Anticommutation bounds for the Kitaev–Ising model on a trivalent cage of 1 triangle, 4 quadrilaterals, 1 pentagon and 4 hexagons

With Pauli matrices X, Y, Z on 16 sites, H is the sum of
−ZᵢZⱼ − 2XᵢXⱼ on i–j = 1–5, 2–15, 3–14, 4–11, 6–7, 8–9, 10–12, 13–16
−ZᵢZⱼ − 2YᵢYⱼ on i–j = 1–2, 3–4, 5–6, 7–8, 9–10, 11–12, 13–14, 15–16
−3ZᵢZⱼ on i–j = 1–7, 2–3, 4–5, 6–9, 8–16, 10–11, 12–13, 14–15
Bound its lowest eigenvalue E₀.

Bounds, including those on the stars' eigenvalues, are rounded outwards (lower ones down, upper ones up). Percentages come from the printed bounds.

The 40 terms alone give E₀ ≥ −16×1 − 16×2 − 8×3 = −72. If strings P anticommute in pairs, (Σ cP)² = Σ c². Split H into such groups, and add up their minima:
  −2X₁X₅ − 2Y₅Y₆ − 3Z₄Z₅ ≥ −√17
  −2X₂X₁₅ − 2Y₁Y₂ − 3Z₂Z₃ ≥ −√17
  −Z₃Z₁₄ − 2Y₃Y₄ ≥ −√5
  −2X₃X₁₄ − 2Y₁₃Y₁₄ − 3Z₁₄Z₁₅ ≥ −√17
  −2X₄X₁₁ − 3Z₁₀Z₁₁ ≥ −√13
  −2X₆X₇ − 2Y₇Y₈ − 3Z₁Z₇ ≥ −√17
  −2X₈X₉ − 2Y₉Y₁₀ − 3Z₆Z₉ ≥ −√17
  −2X₁₀X₁₂ − 2Y₁₁Y₁₂ − 3Z₁₂Z₁₃ ≥ −√17
  −2X₁₃X₁₆ − 2Y₁₅Y₁₆ − 3Z₈Z₁₆ ≥ −√17
  the 15 terms left, one by one, ≥ −15
So E₀ ≥ −15×1 − 7×√17 − √5 − √13 ≥ −49.704.

Halving some terms between two groups does better:
  −2X₁X₅ − 2Y₅Y₆ − 3Z₄Z₅ ≥ −√17
  −2X₂X₁₅ − 2Y₁Y₂ − 3Z₂Z₃ ≥ −√17
  −Z₃Z₁₄ − Y₃Y₄ ≥ −√2
  −2X₃X₁₄ − 2Y₁₃Y₁₄ − 3Z₁₄Z₁₅ ≥ −√17
  −Z₄Z₁₁ − Y₃Y₄ ≥ −√2
  −X₄X₁₁ − Z₃Z₄ ≥ −√2
  −X₄X₁₁ − Y₁₁Y₁₂ − 3Z₁₀Z₁₁ ≥ −√11
  −2X₆X₇ − 2Y₇Y₈ − 3Z₁Z₇ ≥ −√17
  −2X₈X₉ − 2Y₉Y₁₀ − 3Z₆Z₉ ≥ −√17
  −X₁₀X₁₂ − Z₉Z₁₀ ≥ −√2
  −X₁₀X₁₂ − Y₁₁Y₁₂ − 3Z₁₂Z₁₃ ≥ −√11
  −2X₁₃X₁₆ − 2Y₁₅Y₁₆ − 3Z₈Z₁₆ ≥ −√17
  the 12 terms left, one by one, ≥ −12
So E₀ ≥ −12×1 − 6×√17 − 4×√2 − 2×√11 ≥ −49.029.

Or split H into stars, each with half of each of one site's bonds. Their lowest eigenvalues are at least −2.95 for {1…16}, so E₀ ≥ −47.2.

From above, take a stabilizer state with Z₁Z₅ = Z₂Z₁₅ = Z₃Z₁₄ = Z₄Z₁₁ = Z₆Z₇ = Z₈Z₉ = Z₁₀Z₁₂ = Z₁₃Z₁₆ = Z₁Z₂ = Z₃Z₄ = Z₅Z₆ = Z₇Z₈ = Z₉Z₁₀ = Z₁₁Z₁₂ = Z₁₃Z₁₄ = +1. Then Z₁₅Z₁₆ = Z₁Z₅·Z₂Z₁₅·Z₃Z₁₄·Z₄Z₁₁·Z₆Z₇·Z₈Z₉·Z₁₀Z₁₂·Z₁₃Z₁₆·Z₁Z₂·Z₃Z₄·Z₅Z₆·Z₇Z₈·Z₉Z₁₀·Z₁₁Z₁₂·Z₁₃Z₁₄ = +1, Z₁Z₇ = Z₁Z₅·Z₆Z₇·Z₅Z₆ = +1, Z₂Z₃ = Z₁Z₅·Z₄Z₁₁·Z₆Z₇·Z₈Z₉·Z₁₀Z₁₂·Z₁Z₂·Z₃Z₄·Z₅Z₆·Z₇Z₈·Z₉Z₁₀·Z₁₁Z₁₂ = +1, Z₄Z₅ = Z₄Z₁₁·Z₆Z₇·Z₈Z₉·Z₁₀Z₁₂·Z₅Z₆·Z₇Z₈·Z₉Z₁₀·Z₁₁Z₁₂ = +1, Z₆Z₉ = Z₆Z₇·Z₈Z₉·Z₇Z₈ = +1, Z₈Z₁₆ = Z₃Z₁₄·Z₄Z₁₁·Z₈Z₉·Z₁₀Z₁₂·Z₁₃Z₁₆·Z₃Z₄·Z₉Z₁₀·Z₁₁Z₁₂·Z₁₃Z₁₄ = +1, Z₁₀Z₁₁ = Z₁₀Z₁₂·Z₁₁Z₁₂ = +1, Z₁₂Z₁₃ = Z₃Z₁₄·Z₄Z₁₁·Z₃Z₄·Z₁₁Z₁₂·Z₁₃Z₁₄ = +1 and Z₁₄Z₁₅ = Z₁Z₅·Z₂Z₁₅·Z₃Z₁₄·Z₄Z₁₁·Z₆Z₇·Z₈Z₉·Z₁₀Z₁₂·Z₁Z₂·Z₃Z₄·Z₅Z₆·Z₇Z₈·Z₉Z₁₀·Z₁₁Z₁₂ = +1. The other 16 terms average 0, as each anticommutes with one of these (X₁X₅ with Z₁Z₂, X₂X₁₅ with Z₁Z₂, X₃X₁₄ with Z₃Z₄, X₄X₁₁ with Z₃Z₄, X₆X₇ with Z₅Z₆, X₈X₉ with Z₇Z₈, X₁₀X₁₂ with Z₉Z₁₀, X₁₃X₁₆ with Z₁₃Z₁₄, …). So E₀ ≤ −8×3 − 16×1 = −40.

A Lanczos vector on 65,536 states certifies E₀ ≤ −43.99677. Relative to that upper bound, the groups are 11% off, the stars 7.3% and the stabilizer state 9.1%. A moment bound minimizes ⟨H⟩ requiring only ⟨O†O⟩ ≥ 0, for O in the span of 1 and:
  the 48 single Paulis (360 moments after symmetry): no gain over −72
  the 40 terms, knowing only which anticommute (Lovász): E₀ ≥ −47.270, 7.4% off
  the terms, with their true products (725 moments, 0.2 s): E₀ ≥ −47.104, 7.1% off

Uncertified means of each type of term:
term | Lovász | last relaxation | a ground state
ZZ on 1–5, 2–15, 3–14, … | 0.909 | 0.906 | 0.936
XX | 0.416 | 0.410 | 0.251
ZZ on 1–2, 3–4, 5–6, … | 0.909 | 0.903 | 0.933
YY | 0.416 | 0.405 | 0.248
ZZ on 1–7, 2–3, 4–5, … | 0.809 | 0.816 | 0.878